Two-electron density-matrix bounds for quartet NbH⁺ at 3.5 Å, (5e, 7o)

The bond is stretched from 1.74 to 3.5 Å. H is the Coulomb Hamiltonian of 5 electrons in the 7 natural orbitals of a ⁴A₁ CASSCF/def2-SVP (core potential on Nb) solution, with 4 inner orbitals (2 a₁, 1 b₁, 1 b₂) kept full. This finite model is defined by its integrals in double precision, and its lower bounds say nothing about the continuum.

Orbitals (C2v labels; main atomic weights; outer means beyond the valence shells):
1 (a₁): σ; H 1s 50%, Nb 5s 45%
2 (a₂): Nb 4dδ
3 (b₁), 4 (b₂): Nb 4dπ
5 (a₁): σ*; H 1s 48%, Nb 5s 48%
6 (a₁), 7 (a₁): outer σ

The determinant Φ with occupations |2111000⟩ and unpaired spins up lies at −56.4676 hartree. E is H's lowest quartet eigenvalue, in millihartree (mEh) from there, and −E will be called the correlation energy. How closely does each positivity condition bound E, and what does it forbid?

Energy bounds are rounded outwards (lower ones down, upper ones up). The gaps and percentages that follow come from the printed numbers, and are rounded up where marked ≤ and down where marked ≥.

⟨H⟩ is linear in the one- and two-electron density matrices (the moments), so its minimum under conditions that every state obeys is a lower bound, here certified in interval arithmetic. The minimizing moments are called the optimum. With annihilators a, occupations n = a†a and their total N, ⟨B†B⟩ ≥ 0 for any linear combination B of monomials aa (D), a†a† (Q) or a†a (G). For aaa (T1) or a†aa (T2), the three-electron terms cancel in ⟨B†B + BB†⟩ ≥ 0. With S_z = S = 3/2, the sum rules are ⟨X(N↑ − 4)⟩ = ⟨X(N↓ − 1)⟩ = ⟨XS₊⟩ = 0 for X = 1 or a†a. They fix 6 ↑↑, 4 ↑↓ and 0 ↓↓ electron pairs, and 3, 18 and 15 hole pairs. The 513 distinct moments fill blocks of these sizes.
operators | A₁ | A₂ | B₁ | B₂
D, Q, ΔS_z = 0 | 19 | 10 | 10 | 10
D, Q, ΔS_z = ±1 | 6 | 5 | 5 | 5
G, ΔS_z = 0 | 38 | 20 | 20 | 20
G, ΔS_z = ±1 | 19 | 10 | 10 | 10
T1, ΔS_z = ±1/2 | 39 | 36 | 36 | 36
T1, ΔS_z = ±3/2 | 5 | 10 | 10 | 10
T2, ΔS_z = ±1/2 | 145 | 115 | 115 | 115
T2, ΔS_z = ±3/2 | 39 | 36 | 36 | 36

Full CI (44 ⁴A₁ functions) gives a state Ψ with the leading weights |2111000⟩ 0.4596, |1111100⟩ 0.3147, |0111200⟩ 0.2248, |1111010⟩ 0.0003, |0111110⟩ 0.0003 and occupations 1.234, 1.000, 1.000, 1.000, 0.765, 0.001, 0.000. With such a weight, Φ may lie well above the Hartree–Fock determinant, which would make relative gaps look smaller. Ψ proves E ≤ −121.5469 and is numerically exact, so a lower bound's gap to that is its own slack. Among cheaper upper bounds, CISD (28 functions) gives −121.5469 and CISDT (38 functions) gives −121.5469, with excitations counted by orbital occupations.

In the ladder, Pauli caps each spin orbital at one electron. An eigenvalue is the least value of a condition's mean square over B with coefficients of norm 1, and the last column has those below −10⁻⁵ of the next two conditions, at each optimum.
conditions | E ≥ | gap | gap over −E | seconds | eigenvalues
D | −834 | 712.4531 | 586% | 0.3 | Q −1.5, G −4.8
D+Pauli | −499 | 377.4531 | 311% | 0.3 | Q −0.97, G −2.4
DQ | −192.9 | 71.3531 | 59% | 0.4 | G −0.45, T1 −0.39
DG | −121.5478 | 0.0009 | 0.00074% | 0.6 | –
DQG | −121.5478 | 0.0009 | 0.00074% | 0.5 | –
DQG+T1 | −121.5475 | 0.0006 | 0.00049% | 1.1 | –
DQG+T2 | −121.5470 | 0.0001 | ≤ 0.000083% | 3.8 | –
DQG+T1+T2 | −121.5470 | 0.0001 | ≤ 0.000083% | 4.5 | –

D alone lets orbital 2 [Nb 4dδ] hold 2.50 electrons, and Pauli closes 47% of the D gap.

The D+Pauli optimum violates Q, for example on orbitals 1 [σ] and 5 [σ*]. For B = a†₁↑a†₅↑, B†B = (1−n₁↑)(1−n₅↑) = 1 − n₁↑ − n₅↑ + n₁↑n₅↑ has the rounded mean 0.000 in Ψ, but −0.823 in that optimum. In all, Q closes 81% of the D+Pauli gap. Imposing this inequality alone gives E ≥ −448, or 17% of the gain from Q. All of Q on these 2 orbitals gives E ≥ −281.1, or 71% of that gain.

The DQ optimum violates G, for example on orbitals 3 [Nb 4dπ] and 5 [σ*]. For B = a†₃↑a₅↓, B†B = (1−n₃↑)n₅↓ = n₅↓ − n₃↑n₅↓ has the rounded mean 0.000 in Ψ, but −0.103 in that optimum. In all, G closes 99.999% of the DQ gap. Imposing this inequality alone gains next to nothing. All of G on these 2 orbitals gives E ≥ −192.7, or 0.3% of the gain from G.

The optima's moments, here and above, are uncertified. In this selection, n with no arrow counts both spins, and S is an orbital's spin.
rounded mean of | Ψ | DQG+T1+T2 | DQG+T1 | DQG | DQ
n₁ | 1.234 | 1.234 | 1.234 | 1.234 | 0.906
n₂, n₃, n₄ | 1.000 | 1.000 | 1.000 | 1.000 | 1.000
n₅ | 0.765 | 0.765 | 0.765 | 0.765 | 0.872
n₆ | 0.001 | 0.001 | 0.001 | 0.001 | 0.222
n₇ | 0.000 | 0.000 | 0.000 | 0.000 | 0.001
a†₅↑a†₅↓a₁↓a₁↑ | −0.321 | −0.321 | −0.321 | −0.321 | 0.036
a†₆↑a†₆↓a₁↓a₁↑ | −0.009 | −0.009 | −0.009 | −0.009 | −0.028
a†₆↑a†₆↓a₅↓a₅↑ | 0.007 | 0.007 | 0.007 | 0.007 | −0.028
S₃·S₄ | 0.250 | 0.250 | 0.250 | 0.250 | 0.189
S₁·S₅ | 0.079 | 0.079 | 0.079 | 0.079 | 0.007

So −121.5470 ≤ E ≤ −121.5469. CISD provably holds at least 121.5469/121.5478 ≥ 99.9% of the correlation energy by DQG, and 121.5469/121.5470 ≥ 99.9% by DQG+T1+T2.